Five protons in the 0j15/2 shell with a 1/r repulsion: bounds on the lowest I = 5/2 level

Five protons occupy one j = 15/2 orbit, a finite basis of 16 states. In MeV,
H = 2 n₀ + 1.77 n₂ + 1.61 n₄ + 1.5 n₆ + 1.43 n₈ + 1.39 n₁₀ + 1.39 n₁₂ + 1.46 n₁₄,
where n_J counts the pairs of angular momentum J = 0, 2, …, 14. The pair energies are the matrix elements of 1/r between oscillator orbitals, scaled and rounded. Bound E, the lowest of the six levels with total spin I = 5/2.

Bounds are rounded outwards (lower ones down, upper ones up), and the certificate's collected terms down. Gaps and percentages come from the printed numbers.

⟨H⟩ depends only on the mean n_J ≥ 0, so minimizing it under any conditions that every state obeys bounds E from below. There are 5·4/2 = 10 pairs, so E ≥ 10·1.39 = 13.9. Written as a sum over pairs, I² fixes X = 6 n₂ + 20 n₄ + 42 n₆ + 72 n₈ + 110 n₁₀ + 156 n₁₂ + 210 n₁₄ at I(I + 1) + 5·3·j(j + 1) = 35/4 + 3825/4 = 965. These sum rules give 14.0421, at n₈ = 135/38 and n₁₀ = 245/38.

The square of the rank-k multipole operator (k = 2, …, 15) can't be negative. Recoupled into pairs, it is G_k = 5 + 2 Σ R_k(J) n_J ≥ 0, with R_k(J) = −16{15/2 15/2 J; 15/2 15/2 k} (a 6j symbol). With v particles unpaired (the seniority), the quasi-spin Casimir gives n₀ = (5 − v)(13 − v)/32. The levels divide into 1 with v = 3 and 5 with v = 5, so n₀ ≤ 5/8.

Of these 15 inequalities the minimum violates one. Each step imposes the violated one that raises the bound most. Bounds come from the unrounded minima.
1. G₂ = 5 + (3570 n₀ + 3074 n₂ + 2010 n₄ + 602 n₆ − 798 n₈ − 1710 n₁₀ − 1526 n₁₂ + 490 n₁₄)/1785 is −47/17 there. Imposing G₂ ≥ 0 gives E ≥ 14.2287, at n₈ ≈ 7.39, n₁₂ ≈ 2.14 and n₁₄ ≈ 0.474.
2. G₁₂ = 5 + (1114350 n₀ − 476330 n₂ + 180550 n₄ + 144670 n₆ − 414330 n₈ − 174930 n₁₀ − 17058 n₁₂ − 330 n₁₄)/557175 is −0.56 there. Imposing G₁₂ ≥ 0 gives E ≥ 14.2332, at n₆ ≈ 0.385, n₈ ≈ 6.75, n₁₂ ≈ 2.57 and n₁₄ ≈ 0.298. In its place, G₈ (which was −1.5) would give 14.2292.
3. G₈ = 5 + (965770 n₀ − 215878 n₂ − 150190 n₄ + 305762 n₆ − 313158 n₈ + 293930 n₁₀ − 359086 n₁₂ − 72670 n₁₄)/482885 is −1.09 there. Imposing G₈ ≥ 0 gives E ≥ 14.2336, at n₆ ≈ 0.381, n₈ ≈ 6.46, n₁₀ ≈ 0.750, n₁₂ ≈ 1.93 and n₁₄ ≈ 0.475.
Now all 15 hold. For a certificate, subtract the conditions with rounded multipliers, collect terms, and give all 10 pairs the lowest coefficient:
H ≥ H − 0.071 G₂ − 0.0079 G₁₂ − 0.00034 G₈ + 0.0002 (X − 965)
≥ −0.589200 + 1.841520 n₀ + 1.655834 n₂ + 1.531596 n₄ + 1.482188 n₆ + 1.482236 n₈ + 1.482290 n₁₀ + 1.482392 n₁₂ + 1.482565 n₁₄
≥ −0.589200 + 10·1.482188 ≥ 14.2326. The unrounded certificate, which isn't printed, proves the stronger 14.2336.
Leaving out one group at a time, the linear program falls to 14.0421 without the even-rank G_k, and can spare seniority or the odd-rank G_k.

Trial states in this sector bound E from above. The one of seniority 3, with n_J ≈ 0.63, 0.32, 0.45, 1.95, 2.09, 1.38, 1.84, 1.35, gives E ≤ 14.8942. One of greatest G₂, with n_J ≈ 0.01, 1.03, 1.56, 1.57, 1.23, 1.19, 1.35, 2.06, gives E ≤ 15.0079. The best I = 5/2 vector in 184 determinants (90 ms), with n_J ≈ 0.02, 0.45, 1.00, 1.11, 2.03, 2.64, 2.18, 0.57, gives E ≤ 14.5491. The best vector's excess of 0.3165 MeV over 14.2326 comes from the certificate's terms (multiplier times value in the unrounded state), led by 0.071·2.18 for G₂ (49%), 0.173646·0.451 for n₂ (25%), 0.049408·1.00 for n₄ (16%), 0.0079·2.87 for G₁₂ (7%) and 0.359332·0.0246 for n₀ (3%).

For O of the form a†a†a† (T1) or a†a†a (T2), the three-body terms of O†O + OO† ≥ 0 cancel, which leaves 40 matrix conditions on the n_J, of size ≤ 8. Step 3 violates 16, above all T2 at rank 15/2. That one implies 53 n₀ − n₂ + 2 n₄ + 8 n₆ − 3 n₈ + 6 n₁₀ + 4 n₁₄ ≥ 0, where step 3 has −9.9, and this cut alone gives 14.2342. With all 40, a minimum (uncertified) has n_J ≈ 0.00, 0.00, 0.28, 1.79, 2.94, 3.12, 1.17, 0.70.
conditions | E ≥ | gap | time
sum rules | 14.0421 | 83% | <1 ms
linear program | 14.2336 | 52% | 2 ms
+ T1 | 14.2336 | 52% | 30 ms
+ T2 | 14.3247 | 37% | 70 ms
Gaps to the upper bound are shares of the 0.61 MeV spread of the pair energies. So 14.3247 ≤ E ≤ 14.5491 MeV, with the lower bound from the T2 row, whose own certificate isn't printed.

Nearby spins have these numbers of levels, two lower bounds and upper bound.
I | levels | linear program | + T1, T2 | E ≤
1/2 | 2 | 14.2352 | 14.3269 | 14.5945
3/2 | 4 | 14.2346 | 14.3260 | 14.4708
5/2 | 6 | 14.2336 | 14.3247 | 14.5491
7/2 | 8 | 14.2322 | 14.3228 | 14.4440
9/2 | 9 | 14.2304 | 14.3203 | 14.3878
11/2 | 11 | 14.2283 | 14.3173 | 14.3768
13/2 | 11 | 14.2257 | 14.3138 | 14.3641
15/2 | 13 | 14.2227 | 14.3097 | 14.3535
A further trial vector, of unrestricted spin, puts the ground state at or below 14.2221. Run on all 27 possible spins, listed or not, the linear program leaves 17/2 ≤ I ≤ 55/2 for it, the least bound among the rest being 14.2227 at I = 15/2. Adding T1 and T2 leaves 39/2 ≤ I ≤ 51/2, the least bound among the rest being 14.2306 at I = 37/2.